Using the spin of an open shell in a 2-RDM bound: 8 electrons in 7 orbitals of SiN⁺ at 1.37 Å

SiN⁺, with its nuclei 1.37 Å apart along z. We keep 8 electrons in 7 atom-centred combinations of ROHF/cc-pVDZ orbitals of the triplet, and freeze the other 12. They are 1 = sp(Si→N), 2 = s(N), 3 = px(Si), 4 = px(N), 5 = s(Si), 6 = py(N), 7 = sp(N).

H = Σ h_pq E_pq + ½ Σ (pq|rs)(E_pq E_rs − δ_qr E_ps), where E_pq = a_p†a_q + b_p†b_q, and a and b annihilate up and down electrons. Our bounds are for this finite model, defined by these rounded integrals, with h_pq = h_qp, (pq|rs) = (qp|rs) = (rs|pq) and all others zero. Repulsion integrals under 5 were replaced by their mean field. All energies are in millihartree.
h11 = −2947, h22 = −5038, h33 = −2768, h44 = −4413, h55 = −2897, h66 = −4344, h77 = −4437, h12 = −678, h15 = −335, h17 = 157, h25 = 15, h27 = 190, h34 = −151, h57 = 29
(11|11) = 375, (11|22) = 395, (11|33) = 349, (11|44) = 359, (11|55) = 362, (11|66) = 366, (11|77) = 341, (22|22) = 841, (22|33) = 326, (22|44) = 721, (22|55) = 297, (22|66) = 684, (22|77) = 692, (33|33) = 388, (33|44) = 308, (33|55) = 382, (33|66) = 306, (33|77) = 282, (44|44) = 718, (44|55) = 271, (44|66) = 612, (44|77) = 655, (55|55) = 454, (55|66) = 282, (55|77) = 253, (66|66) = 647, (66|77) = 615, (77|77) = 771
(12|12) = 15, (13|13) = 37, (14|14) = 17, (15|15) = 48, (16|16) = 29, (17|17) = 23, (24|24) = 132, (25|25) = 6, (26|26) = 117, (27|27) = 104, (34|34) = 9, (35|35) = 80, (46|46) = 33, (47|47) = 44, (56|56) = 7, (67|67) = 38
(11|12) = 19, (11|15) = 21, (11|17) = −37, (11|27) = −44, (11|34) = 14, (11|57) = −8, (22|12) = 49, (22|15) = 59, (22|17) = −14, (22|25) = −36, (22|27) = −94, (22|57) = 13, (33|12) = 7, (33|15) = 18, (33|17) = −33, (33|27) = −32, (33|34) = 8, (33|57) = −9, (44|12) = 43, (44|15) = 54, (44|25) = −28, (44|27) = −14, (44|57) = 12, (55|12) = −8, (55|15) = −27, (55|17) = −33, (55|25) = 9, (55|27) = −31, (55|57) = −9, (66|12) = 43, (66|15) = 57, (66|25) = −26, (66|27) = −21, (66|57) = 8, (77|12) = 46, (77|15) = 52, (77|17) = 27, (77|25) = −25, (77|27) = 29, (77|34) = −7, (77|57) = 18
(12|15) = 17, (12|17) = −6, (12|27) = −7, (12|34) = 6, (13|14) = 18, (13|24) = 25, (13|35) = 29, (13|37) = −8, (14|24) = 25, (14|35) = 20, (14|37) = −5, (14|47) = 5, (15|17) = −8, (15|25) = −13, (15|27) = −9, (15|34) = 11, (16|26) = 29, (16|56) = 11, (17|27) = 31, (17|34) = −7, (17|57) = 6, (23|47) = −5, (24|35) = 17, (24|37) = −12, (24|47) = 24, (25|27) = 7, (26|67) = 18, (27|34) = −10, (35|37) = −7, (35|45) = −6

How cheaply can we narrow the window on the energy E of the lowest triplet, and how much comes from its spin alone? The variational 2-RDM (two-electron reduced density matrix) lower bound, or bootstrap, is a semidefinite program. Its unknowns are the one- and two-body moments (expectation values), and it minimizes ⟨H⟩ under conditions that the true state meets. The moments that it finds, the minimizer, need not be those of any state. They can be taken real, and averaged over spin rotations and the changes of orbitals' signs that leave H unchanged. For an open shell, averaging over rotations makes the program smaller but the bound weaker. We start with the sum rules ⟨N⟩ = 8, ⟨E_pq N⟩ = 8⟨E_pq⟩ and ⟨S²⟩ = 2, and with ⟨O†O⟩ ≥ 0 for every O that removes two electrons (the P condition), adds two (Q) or moves one (G). Our plan from the start is to take the state with Sz = S in place of the average over rotations. In the first step we compare that with some cheap conditions, and then we set a target for the gap. At each later step we try further conditions, going on to larger ones, up to a limit, if none gains much. We shortlist them by their results, and from that list keep the cheapest that meets the target, or else the cheapest that gains at least three quarters as much as the best.

For orbital 1, say, α1 = a1†a1, β1 = b1†b1, α1′ = 1 − α1, n1 = E11, m1 = 2 − n1, q1 = n1 − 1, S1 is its spin, and s1 projects on single occupation. A configuration lists the number of electrons in each orbital. The upper bound comes from a trial state, here the lowest triplet eigenvector, at −20767.381. Its main configurations, with their weights rounded down, are 0202211 25.7%, 0211211 17.8%, 1102211 17.4%, 1111211 8.0%, 0211112 8.0%, 1111112 5.6%. Numbers are computed in floating point unless they are called proved. Proved bounds are rounded outwards. Unproved energies and gains can be off by 1 in their last digit, as we round them so that they add up. Working uses the printed numbers, an expectation value given without working uses the unrounded moments, and a 0 may be a small number rounded.

Step 1. P, Q and G give −20787.668, which leaves a gap of 20.287. We show a few of the moments, rounded, in units of 10⁻³. We mostly pick ones that differ a lot from the trial state's, or that a test below depends on.
moment | meaning | trial state | minimizer
q6 | excess electrons in py(N) | 0 | 95
s6 | py(N) singly occupied | 1000 | 905
q3q6 | excess electrons in px(Si) times excess electrons in py(N) | 0 | −57
S3·S4 | spin correlation of px(Si) and px(N) | −309 | −327
S4·S6 | spin correlation of px(N) and py(N) | 36 | 55
E35² | a pair from s(Si) to px(Si) | −109 | −164
E43n4 | an electron from px(Si) to px(N), times electrons in px(N) | 635 | 595
Against the trial state, the minimizer changes the terms of H that move no electrons by −16.10. Among the others, it saves most on moving a pair from s(Si) to px(Si) (−4.40), then an electron from s(Si) to sp(Si→N) (−3.24), then a pair from s(Si) to sp(Si→N) (−1.49).

In this step we search separately for inequalities that involve the total spin, and reserve up to two numbered tests for them, even if other kinds of test promise more. To find the other numbered tests, we scan thousands of simple inequalities at the minimizer, and pick a few that it breaks, favouring short ones with a large estimated gain.

(1) While py(N) holds one electron, the other orbitals have spin ½ or 3/2, to make 1 in all. Then S6·S = ½(S² + S6² − (S − S6)²) is 1 or −½. So S6·S ≤ s6.
⟨S6·S⟩ = ⟨¾ s6 + S1·S6 + S2·S6 + S3·S6 + S4·S6 + S5·S6 + S6·S7⟩ = ¾(905) + (−22) + 30 + (−43) + 55 + 68 + 155 ≈ 922
⟨s6 − S6·S⟩ = 905 − 922 = −17, which is impossible. The trial state gives 7.

Erdahl's T2 condition is ⟨O†O + OO†⟩ ≥ 0 for any sum O of products of a creator followed by two annihilators. The three-body terms cancel.
(2) This tests the amplitude for moving an electron from px(Si) to px(N) with the T2 operators u = b3†a3a4, v = b4†a3a4 and w = b6†a3a6, writing (u,v) for ⟨u†v + vu†⟩.
(u,u) = ⟨α3β3′α4 + α3′β3α4′⟩ = ⟨½ s3 + ⅔ S3·S4⟩ = ½(438) + ⅔(−327) = 1
(v,v) = ⟨α3α4β4′ + α3′α4′β4⟩ = ⟨½ s4 + ⅔ S3·S4⟩ = ½(497) + ⅔(−327) = 30.5
(w,w) = ⟨α3α6β6′ + α3′α6′β6⟩ = ⟨½ s6 + ⅔ S3·S6⟩ = ½(905) + ⅔(−43) ≈ 424
(u,v) = ⟨b4†b3 − b4†b3α3 − b4†b3α4⟩ = ⟨−½ E43n4 + ½ E43m3⟩ = −½(595) + ½(631) = 18
(u,w) = ⟨−a4†b6†b3a6⟩ = ⟨−⅙ E43 − ⅙ E43q6 − ⅓ E63E46⟩ = −⅙(763) − ⅙(27) − ⅓(−333) ≈ −20.7
(v,w) = ⟨−a4†b6†b4a6⟩ = ⟨⅔ S4·S6⟩ = ⅔(55) ≈ 37
For O = 9u − 5v + w, (O,O) = 81(1) + 25(30.5) + 424 − 90(18) + 18(−20.7) − 10(37) ≈ −1095, which is impossible. The trial state gives 568.

T1 is like T2, but for products of three annihilators.
(3) This tests the spins and occupations of px(Si), px(N) and py(N) with the T1 operators u = a3a4b6, v = a3b4a6 and w = b3a4a6.
(u,u) = ⟨α3α4β6 + α3′α4′β6′⟩ = ⟨¼ + ¼ q3q4 + ¼ q3q6 + ¼ q4q6 + ⅓ S3·S4 − ⅓ S3·S6 − ⅓ S4·S6⟩ = 250 + ¼(−495) + ¼(−57) + ¼(−12) + ⅓(−327) − ⅓(−43) − ⅓(55) = −4, which is already impossible
(v,v) = ⟨α3β4α6 + α3′β4′α6′⟩ = ⟨¼ + ¼ q3q4 + ¼ q3q6 + ¼ q4q6 − ⅓ S3·S4 + ⅓ S3·S6 − ⅓ S4·S6⟩ = 250 + ¼(−495) + ¼(−57) + ¼(−12) − ⅓(−327) + ⅓(−43) − ⅓(55) ≈ 185
(w,w) = ⟨β3α4α6 + β3′α4′α6′⟩ = ⟨¼ + ¼ q3q4 + ¼ q3q6 + ¼ q4q6 − ⅓ S3·S4 − ⅓ S3·S6 + ⅓ S4·S6⟩ = 250 + ¼(−495) + ¼(−57) + ¼(−12) − ⅓(−327) − ⅓(−43) + ⅓(55) ≈ 251
(u,v) = ⟨−a4†b6†b4a6⟩ = ⟨⅔ S4·S6⟩ = ⅔(55) ≈ 37
(u,w) = ⟨−a3†b6†b3a6⟩ = ⟨⅔ S3·S6⟩ = ⅔(−43) ≈ −28.7
(v,w) = ⟨−a3†b4†b3a4⟩ = ⟨⅔ S3·S4⟩ = ⅔(−327) = −218
For O = 5u − 3v − 2w, (O,O) = 25(−4) + 9(185) + 4(251) − 30(37) − 20(−28.7) + 12(−218) = −583, which is impossible. The trial state gives 157. Mixing in 583/740 ≈ 79% of the trial state would repair it, so alone it can close at most that much of the gap.

Braces limit O to some orbitals. Three sets in braces give the orbitals for each of O's three factors. We can ask that a few orbitals have a positive reduced density matrix, with only the electron numbers and spins that the other orbitals can complete. Its higher moments are new unknowns, shared with any other condition on those orbitals.
A condition's cost is its number of Lagrange multipliers: one for an equation or inequality, and r(r + 1)/2 for each spin block with r rows, which makes 3724 for P, Q and G. Its least eigenvalue is that of its matrix at the current minimizer, in the moments' units, with a row for each distinct product of operators. Its gain is the rise in the bound when we add it and solve again. A density matrix has a row for each allowed state. Higher moments are chosen to make the least eigenvalue as large as possible, even where kept conditions share them.
Instead of averaging over rotations, we can take the member |ψ⟩ of the multiplet with Sz = S. Its up and down moments are then separate unknowns, the sum rules say that N↑ − 5, N↓ − 3 and S₊ = Σ a_p†b_p annihilate it, and each block has one change in Sz instead of one spin.
To search for good orbitals for a type of condition, we estimate the gains of many choices, solve with up to three of the most promising, and list the best. Other candidates may just take the orbitals of a numbered test. In all we solve with 16 conditions, and list 10.
condition | cost | least eigenvalue | gain
(3) alone | 1 | – | 0.474
T1 on {3}{4}{6} | 4 | −15 | 0.501
(1) for every choice of orbitals | 7 | – | 0.418
T2 on {3,4,6}†{3}{4,6} | 99 | −10 | 0.582
T2 on {3,4,6} | 423 | −17 | 0.649
T1 on {3,4,5,6,7} | 875 | −16 | 3.846
density matrix of {3,4,5,6} | 878 | −0.49 | 5.938
T2 on {3,4,5,7} | 2380 | −19 | 2.767
T1 on {1,3,4}{3,4,5,6}{1,2,4,5,7} | 3181 | −18 | 7.993
P, Q and G for Sz = S | 10675 | – | 14.323
Taking Sz = S gains most in this table, but we put a low cap on the others' cost. Adding all of T1 instead would gain 12.073 at a cost of 6958. As planned, we take Sz = S from now on, and the gap falls to 5.964. We set a target of 0.4.

Step 2. The unit is now 10⁻⁴.
moment | meaning | trial state | minimizer
q4 | excess electrons in px(N) | 5079 | 4896
s6 | py(N) singly occupied | 10000 | 9851
α4 − β4 | spin density of px(N) | 591 | 803
α6 − β6 | spin density of py(N) | 9930 | 9755
E35² | a pair from s(Si) to px(Si) | −1087 | −1239

The negative eigenvalues of the whole T1 matrix, over spin orbitals, add up to −1114 in those units, with most weight on products of the orbitals 345 (9%), 135 (5%), 357 (5%) and 335 (5%). Those of T2 add up to −4440, led by 4†35 (4%), 3†34 (3%), 5†35 (2%) and 3†35 (2%).

(4) X = β3 + β4 − α5′ takes integer values, so X(X − 1) ≥ 0.
⟨½X(X − 1)⟩ = ⟨α5′ + β3β4 − β3α5′ − β4α5′⟩ = 164 + 18 − 115 − 111 = −44, which is impossible. The trial state gives 20.3. So alone it can close at most 44/64.3 ≈ 68% of the gap.

T2′ extends T2 by letting each of its two squares add its own single annihilators, on any of the same orbitals, to O. Spin-resolved P, Q and G count only the part of O|ψ⟩ whose spin equals its Sz = M ≥ 0. With O′ = [S₊, O] and O″ = [S₊, O′], its squared norm is ⟨O†O⟩ − ⟨O′†O′⟩/(2M + 2) + ⟨O″†O″⟩/(2(2M + 2)(2M + 3)).
We solve with 16 conditions, and list 11.
condition | cost | least eigenvalue | gain
(4) alone | 1 | – | 0.127
(4) for every choice of orbitals | 105 | – | 0.127
density matrix of {3,4,5} | 218 | – | 0.380
T1 on {3,5}{1,3,4}{1,4,5} | 526 | −67 | 0.383
spin-resolved Q | 1687 | −17 | 0.157
spin-resolved P | 1687 | −13 | 0.076
T2 on {1,3,5,7}†{4,5}{3,4,5} | 2136 | −45 | 0.188
T1 on {1,2,3,4,5} | 2660 | −72 | 1.613
T1 on {1,3,4,5}{1,3,4,5}{2,3,4,5,7} | 4964 | −77 | 2.577
T2′ on {1,3,4,5,7}†{3,4,5}{3,4,5} | 5210 | −55 | 0.421
spin-resolved G | 7301 | −35 | 0.665
We keep T1 on {1,3,4,5}{1,3,4,5}{2,3,4,5,7}, and the gap falls to 3.387.

Step 3.
moment | meaning | trial state | minimizer
q6 | excess electrons in py(N) | 0 | 120
s6 | py(N) singly occupied | 10000 | 9879
α4 − β4 | spin density of px(N) | 591 | 743
α6 − β6 | spin density of py(N) | 9930 | 9787
E71 | an electron from sp(Si→N) to sp(N) | −914 | −933

The negative eigenvalues of T1 add up to −240, led by 127 (10%), 123 (5%), 125 (4%) and 147 (4%). Those of T2 add up to −1318, led by 4†12 (2%), 5†12 (2%), 2†12 (2%) and 3†12 (2%).

A triangle inequality says that the probabilities of an occupation pattern on three spin orbitals and of its opposite have a nonnegative sum.
We solve with 13 conditions, and list 11.
condition | cost | least eigenvalue | gain
density matrix of {1,2,5} | 218 | – | 0.123
all triangle inequalities | 1456 | −3.7 | 0.004
spin-resolved P | 1687 | −2.6 | 0.006
spin-resolved Q | 1687 | −6.9 | 0.142
T2′ on {1,2,5} | 1896 | −4.0 | 0.020
T1 on {1,2,3,4,5} | 2660 | −6.2 | 0.125
T1 on {1,2,4,5,7} | 2660 | −10 | 0.179
spin-resolved G | 7301 | −8.9 | 0.267
T1 on {1,2,3,4,5,7} | 8610 | −18 | 0.949
T2′ on {1,3,4,5} | 9912 | −12 | 0.150
T2 on {1,2,4,5}†{1,2,5}{1,3,4,5} | 14904 | −6.8 | 0.082
The last addition has cut the gain of T1 on {1,2,3,4,5} from 1.613 to 0.125. We keep T1 on {1,2,3,4,5,7}, and the gap falls to 2.438.

Step 4.
moment | meaning | trial state | minimizer
q6 | excess electrons in py(N) | 0 | 96
s6 | py(N) singly occupied | 10000 | 9903
α4 − β4 | spin density of px(N) | 591 | 714
α6 − β6 | spin density of py(N) | 9930 | 9811
E71 | an electron from sp(Si→N) to sp(N) | −914 | −930
Against the trial state, the minimizer changes the terms of H that move no electrons by −2.29. Among the others, it saves most on moving an electron from sp(Si→N) to sp(N) (−0.55), then an electron from s(Si) to s(N) (−0.43), then a pair from s(N) to px(N) (−0.37).

The negative eigenvalues of T1 add up to −74, led by 126 (24%), 167 (10%), 166 (9%) and 367 (5%). Those of T2 add up to −731, led by 5†12 (2%), 3†34 (2%), 2†12 (2%) and 7†12 (2%).

We solve with 12 conditions, and list 9.
condition | cost | least eigenvalue | gain
density matrix of {1,2,6} | 218 | – | 0.048
spin-resolved P | 1687 | −0.10 | 0.001
spin-resolved Q | 1687 | −3.3 | 0.061
T2′ on {1,2,6} | 1896 | −0.99 | 0.001
T1 on {1,2,5,6,7} | 2660 | −15 | 0.073
spin-resolved G | 7301 | −7.9 | 0.202
all of T1 | 23016 | −15 | 0.141
T2 on {1,2,3,4,5} | 33350 | −11 | 0.261
T2 on {1,2,3,4,5,7}†{1,2,3,5}{1,2,3,4,5,7} | 83592 | −13 | 1.072
We keep T2 on {1,2,3,4,5,7}†{1,2,3,5}{1,2,3,4,5,7}, and the gap falls to 1.366.

Step 5.
moment | meaning | trial state | minimizer
s6 | py(N) singly occupied | 10000 | 9949
α4 − β4 | spin density of px(N) | 591 | 698
α6 − β6 | spin density of py(N) | 9930 | 9857
E71 | an electron from sp(Si→N) to sp(N) | −914 | −923
E75q6 | an electron from s(Si) to sp(N), times excess electrons in py(N) | 0 | −21

The negative eigenvalues of T1 add up to −41, led by 667 (23%), 167 (17%), 126 (12%) and 466 (9%). Those of T2 add up to −262, led by 6†55 (4%), 5†67 (4%), 6†36 (3%) and 3†34 (3%).

(5) This tests the amplitude for moving an electron from s(Si) to sp(N) with the T1 operators u = a6b6b7 and v = b5a6b6.
(u,u) = ⟨α6β6β7 + α6′β6′β7′⟩ = ⟨1 − α6 − β6 − β7 + α6β6 + α6β7 + β6β7⟩ = 10000 − 9954 − 97 − 2528 + 51 + 2496 + 30 = −2, which is already impossible
(v,v) = ⟨β5α6β6 + β5′α6′β6′⟩ = ⟨β5′ − β5′α6 − β5′β6 + α6β6⟩ = 2551 − 2508 − 50 + 51 = 44
(u,v) = ⟨−b7†b5 + b7†b5α6 + b7†b5β6⟩ = −(−3872) + (−3866) + (−26) = −20
For O = 3u + v, (O,O) = 9(−2) + 44 + 6(−20) = −94, which is impossible. The trial state gives 0.

We solve with 9 conditions, and list 8.
condition | cost | least eigenvalue | gain
(5) for every choice of orbitals | 210 | – | 0.022
density matrix of {5,6,7} | 218 | – | 0.077
spin-resolved Q | 1687 | −1.0 | 0.011
spin-resolved P | 1687 | −1.2 | 0.001
spin-resolved G | 7301 | −7.5 | 0.109
all of T1 | 23016 | −11 | 0.083
T2 on {1,2,3,4,5} | 33350 | −1.1 | 0.010
T2 on {1,3,4,5,6,7}†{3,4,5,6}{1,3,4,5,6,7} | 83592 | −8.1 | 0.087
We keep spin-resolved G, and the gap falls to 1.257.

Step 6.
moment | meaning | trial state | minimizer
q6 | excess electrons in py(N) | 0 | 52
s6 | py(N) singly occupied | 10000 | 9948
α4 − β4 | spin density of px(N) | 591 | 682
α6 − β6 | spin density of py(N) | 9930 | 9861
E71 | an electron from sp(Si→N) to sp(N) | −914 | −924

The negative eigenvalues of T1 add up to −34, led by 667 (23%), 167 (16%), 466 (9%) and 367 (7%). Those of T2 add up to −183, led by 6†55 (5%), 5†67 (4%), 6†36 (3%) and 6†46 (3%).

condition | cost | least eigenvalue | gain
spin-resolved Q | 1687 | −0.88 | 0.010
spin-resolved P | 1687 | −0.06 | 0.000
all of T1 | 23016 | −10 | 0.063
T2′ on {1,2,3,4,5} | 36960 | −6.2 | 0.166
T2 on {1,3,4,5,6,7}†{3,4,5,6}{1,3,4,5,6,7} | 83592 | −6.8 | 0.051
We keep T2′ on {1,2,3,4,5}, and the gap falls to 1.091.

We stop here, at our limit of six steps.

The bound falls short of the target. All three spin-resolved conditions, in place of our additions, would leave 5.185. Leaving out each addition in turn would lose 0.000, 0.103, 0.515, 0.097 and 0.166. For comparison, P, Q and G for Sz = S would leave 2.297 with all of T1 at a cost of 23016, or 0.183 with all of T2′ at a cost of 276276.

For the conditions that we kept, the Lagrange multipliers write H as a constant plus terms with nonnegative expectation values (a sum-of-squares certificate, too long to print). Rounding them and the trial state, checking in exact arithmetic and rounding the result outwards proves −20768.472 ≤ E ≤ −20767.381.
Evaluating the certificate in the trial state shows where the remaining gap is, rounded so as to add up: 0.009 in P, 0.084 in Q, 0.024 in G, 0.166 in T1 on {1,2,3,4,5,7}, 0.459 in T2 on {1,2,3,4,5,7}†{1,2,3,5}{1,2,3,4,5,7}, 0.184 in spin-resolved G and 0.165 in T2′ on {1,2,3,4,5}. The other condition has under 0.001.